Ground state of a quantum graph with one independent loop and eight Dirichlet ends

The wires are AB, AC, BD, BE, BJ, CF, FG, FH, FI, GJ, AO, CO, GO, HO, HO, IO, IO, JO of length 1. On each, the Hamiltonian is −d²/dx². At an end marked O, ψ = 0. At the vertices A to J, ψ is continuous and its outgoing slopes add up to zero. Bound the lowest level λ₁.

Bounds are rounded outwards (lower ones down, upper ones up), and the tabulated energies are rounded up. Gaps come from the printed bounds.

The total length is 18, and cutting BD or BE would isolate a part from O, so rearrangement onto an interval with one free end gives λ₁ ≥ π²/1296 ≥ 0.00761.

The torsion function w solves −w″ = 1. Its vertex values, named after the vertices, obey Σ(own − neighbour's)/ℓ = Σℓ/2, summed over a vertex's wires, of lengths ℓ:

6A − 2B − 2C = 3
−A + 4B − D − E − J = 2
−2A + 6C − 2F = 3
−2B + 2D = 1
−2B + 2E = 1
−C + 4F − G − H − I = 2
−2F + 6G − 2J = 3
−2F + 6H = 3
−2F + 6I = 3
−2B − 2G + 6J = 3

So (A, B, C, D, E, F, G, H, I, J) = (96, 153, 78, 172, 172, 81, 78, 46, 46, 96)/38.

wire | ℓ | w, with x from the first end | maximum | ∫w | ∫w²
AB | 1 | 48/19 + 2x − x²/2 | 153/38 at B | 3.360 | 11.476
AC | 1 | 48/19 + x/38 − x²/2 | 2.527 at x = 1/38 | 2.373 | 5.650
BD | 1 | 153/38 + x − x²/2 | 86/19 at D | 4.360 | 19.029
BE | 1 | 153/38 + x − x²/2 | 86/19 at E | 4.360 | 19.029
BJ | 1 | 153/38 − x − x²/2 | 153/38 at B | 3.360 | 11.476
CF | 1 | 39/19 + 11x/19 − x²/2 | 2.220 at x = 11/19 | 2.175 | 4.734
FG | 1 | 81/38 + 8x/19 − x²/2 | 2.220 at x = 8/19 | 2.175 | 4.734
FH | 1 | 81/38 − 8x/19 − x²/2 | 81/38 at F | 1.754 | 3.150
FI | 1 | 81/38 − 8x/19 − x²/2 | 81/38 at F | 1.754 | 3.150
GJ | 1 | 39/19 + 37x/38 − x²/2 | 2.527 at x = 37/38 | 2.373 | 5.650
AO | 1 | 48/19 − 77x/38 − x²/2 | 48/19 at A | 1.346 | 2.346
CO | 1 | 39/19 − 59x/38 − x²/2 | 39/19 at C | 1.110 | 1.584
GO | 1 | 39/19 − 59x/38 − x²/2 | 39/19 at G | 1.110 | 1.584
HO | 1 | 23/19 − 27x/38 − x²/2 | 23/19 at H | 0.689 | 0.598
HO | 1 | 23/19 − 27x/38 − x²/2 | 23/19 at H | 0.689 | 0.598
IO | 1 | 23/19 − 27x/38 − x²/2 | 23/19 at I | 0.689 | 0.598
IO | 1 | 23/19 − 27x/38 − x²/2 | 23/19 at I | 0.689 | 0.598
JO | 1 | 48/19 − 77x/38 − x²/2 | 48/19 at J | 1.346 | 2.346

For a positive function, the least value of −w″/w is a lower bound (Barta), so λ₁ ≥ 1/max w ≥ 0.2209. As a trial state, w gives λ₁ ≤ ∫w/∫w² ≈ 35.71/98.33, at most 0.3632.

Grounding one more vertex (ψ = 0 there) gives a lowest level of at most λ₂. The new torsion function peaks at 50/17 for A, 1.755 for B, 3.927 for C, 2.493 for D, 2.493 for E, 41/10 for F, 3.927 for G, 191/43 for H, 191/43 for I and 50/17 for J. With B grounded it has A = 30/31, C = 87/62, D = 1/2, E = 1/2, F = 54/31, G = 87/62, H = 67/62, I = 67/62, J = 30/31 and peaks on CF and on FG, so Barta gives λ₂ ≥ 0.569.

With more digits, the energy of w is 35.71053/98.33006 ≈ 0.36317, and its variance is 18/98.33006 − 0.36317² ≈ 0.0511645. Temple's bound is 0.36317 − 0.0511645/(0.569 − 0.36317), so λ₁ ≥ 0.1145, no better than Barta's 0.2209. Each further step solves −v″ = w and replaces w by v. The table gives its energy and variance, and Temple's bound both with λ₂ ≥ 0.569 and with λ₂ ≥ 0.858, which an exact count of levels proves.

step | upper | variance | lower, with 0.569 | with 0.858 | smaller gap/upper | time so far
1 | 0.3632 | 0.051165 | 0.1145 | 0.2597 | 28% | <1 ms
2 | 0.3237 | 0.00334 | 0.3100 | 0.3174 | 1.9% | 3 ms
3 | 0.318447 | 0.000453 | 0.31663 | 0.31760 | 0.27% | 5 ms
4 | 0.3177247 | 6.2×10⁻⁵ | 0.31747 | 0.31760 | 0.039% | 7 ms